The best order of 9 unequal ions in a quartic well

9 classical particles move on the x axis: 2 of kind A (charge q = 1, trap energy 0.25x⁴), 5 of kind B (charge q = 3, trap energy 0.75x⁴), 1 of kind C (charge q = 6, trap energy 1.5x⁴) and 1 of kind D (charge q = 9, trap energy 2.25x⁴). A pair at distance r adds qq′/r. Find the order in the ground state, and enclose its energy E₀.

Bounds, including the cost of other orders, are rounded outwards (lower ones down, upper ones up), and the closest rival's energy down and its slack up. Percentages come from the printed bounds.

In a fixed order each pair energy is convex in x′ − x, so it lies above its tangent at trial positions, a constant force qq′/r². The particles then decouple. With G the net force on one from the others, minimizing qx⁴/4 − Gx gives E ≥ E_trial − Σ [qx⁴/4 − Gx + ¾(G⁴/q)^(1/3)] for that whole order. Take ABCBBBDBA at −2.6828, −2.2002, −1.4763, −0.7474, −0.1615, 0.4376, 1.3261, 2.1876, 2.6771. For each later particle, a row gives the distance, the pair energy and the force on that particle.
A₁ | 0.4826, 6.21633, 12.88091 | 1.2065, 4.97306, 4.12189 | 1.9354, 1.55007, 0.8009 | 2.5213, 1.18986, 0.47192 | 3.1204, 0.96142, 0.30811 | 4.0089, 2.245, 0.56001 | 4.8704, 0.61597, 0.12647 | 5.3599, 0.18657, 0.03481
B₂ | 0.7239, 24.86531, 34.3491 | 1.4528, 6.19493, 4.26413 | 2.0387, 4.41458, 2.16539 | 2.6378, 3.41193, 1.29348 | 3.5263, 7.65675, 2.17133 | 4.3878, 2.05114, 0.46746 | 4.8773, 0.61509, 0.12611
C₃ | 0.7289, 24.69475, 33.87947 | 1.3148, 13.6903, 10.41245 | 1.9139, 9.40488, 4.91399 | 2.8024, 19.2692, 6.87596 | 3.6639, 4.9128, 1.34087 | 4.1534, 1.4446, 0.34781
B₄ | 0.5859, 15.36098, 26.21776 | 1.185, 7.59494, 6.40923 | 2.0735, 13.02146, 6.27994 | 2.935, 3.06644, 1.04478 | 3.4245, 0.87604, 0.25582
B₅ | 0.5991, 15.02253, 25.07517 | 1.4876, 18.15004, 12.20089 | 2.3491, 3.83125, 1.63095 | 2.8386, 1.05686, 0.37232
B₆ | 0.8885, 30.38829, 34.2018 | 1.75, 5.14286, 2.93878 | 2.2395, 1.33958, 0.59816
D₇ | 0.8615, 31.34068, 36.3792 | 1.351, 6.66173, 4.93096
B₈ | 0.4895, 6.1287, 12.52033
particle | G | qx³ | slack
A₁ | −19.30502 | −19.30923 | 4.1×10⁻⁷
B₂ | −31.95609 | −31.95271 | 1.3×10⁻⁷
C₃ | −19.29956 | −19.30524 | 4.1×10⁻⁷
B₄ | −1.26303 | −1.25251 | 1.1×10⁻⁵
B₅ | −0.01181 | −0.01264 | 1.5×10⁻⁶
B₆ | 0.26124 | 0.25139 | 2.8×10⁻⁵
D₇ | 20.97977 | 20.98801 | 7.2×10⁻⁷
B₈ | 31.40818 | 31.40689 | 1.9×10⁻⁸
A₉ | 19.18632 | 19.18641 | 2.0×10⁻¹⁰
The rows' pair energies sum to 17.93828 + 49.20973 + 73.41653 + 39.91986 + 38.06068 + 36.87073 + 38.00241 + 6.1287, and the trap adds 74.88888. The minimum for ABCBBBDBA is therefore in [374.4357, 374.4359].

trial for ABCBBBDBA | lower | upper | gap/E₀
equal spacing 0.7 from −2.9, matched to the equilibrium | 263 | 383 | 32%
equilibrium rounded to 0.1 | 346 | 376 | 8.0%
equilibrium rounded to 0.01 | 374.33 | 374.44 | 0.029%
equilibrium rounded to 0.001 | 374.355 | 374.436 | 0.022%

The closest rival, AADBBBBCB, taken at −2.68, −2.34, −1.64, −0.778, −0.193, 0.385, 0.955, 1.67, 2.419, has the unbalanced forces −0.0159, 0.0298, −0.0067, −0.0248, 0.0774, −0.0474, 0.0178, −0.1109, 0.0816, so it can't go below its energy less its slack, 374.660 − 0.025 = 374.635. Certifying all 756 orders (up to reflection) at their equilibria, in interval arithmetic, took 1.9 s. The table has the lowest 14 and the highest two.
rank | order | spacings | E, at least
1 | ABCBBBDBA | 0.48, 0.72, 0.73, 0.59, 0.60, 0.89, 0.86, 0.49 | 374.4358
2 | AADBBBBCB | 0.34, 0.70, 0.86, 0.59, 0.58, 0.57, 0.71, 0.75 | 374.660
3 | ABCBBBBDA | 0.48, 0.72, 0.72, 0.57, 0.58, 0.58, 0.85, 0.79 | 374.693
4 | AADBBBCBB | 0.34, 0.70, 0.87, 0.59, 0.59, 0.74, 0.71, 0.58 | 374.884
5 | ABCBBBADB | 0.48, 0.72, 0.72, 0.58, 0.58, 0.44, 0.68, 0.89 | 374.885
6 | ABDBBBBCA | 0.49, 0.86, 0.88, 0.59, 0.57, 0.56, 0.71, 0.65 | 374.983
7 | ABDABBBCB | 0.49, 0.86, 0.68, 0.44, 0.58, 0.57, 0.72, 0.75 | 375.016
8 | AACBBBBDB | 0.33, 0.57, 0.71, 0.57, 0.58, 0.59, 0.87, 0.89 | 375.024
9 | ABBCBBDBA | 0.47, 0.56, 0.71, 0.76, 0.61, 0.90, 0.86, 0.49 | 375.079
10 | ABCBBBDAB | 0.48, 0.72, 0.73, 0.59, 0.60, 0.89, 0.67, 0.44 | 375.092
11 | ABCABBBDB | 0.48, 0.72, 0.54, 0.41, 0.58, 0.59, 0.87, 0.89 | 375.158
12 | ABCBBABDB | 0.48, 0.72, 0.72, 0.57, 0.42, 0.42, 0.86, 0.89 | 375.179
13 | AABCBBBDB | 0.31, 0.42, 0.71, 0.73, 0.59, 0.60, 0.88, 0.90 | 375.207
14 | ABBCBBBDA | 0.47, 0.55, 0.71, 0.74, 0.59, 0.58, 0.86, 0.79 | 375.243
755 | BAABBDBBC | 0.39, 0.25, 0.37, 0.55, 0.88, 0.89, 0.58, 0.72 | 381.98
756 | BBAABDBBC | 0.56, 0.37, 0.25, 0.38, 0.87, 0.89, 0.57, 0.72 | 382.05
The first equilibrium's energy is at most 374.4359. So 374.4358 ≤ E₀ ≤ 374.4359, and the ground state is ABCBBBDBA. Any inequivalent order costs at least 0.22 more, about 0.059% of E₀.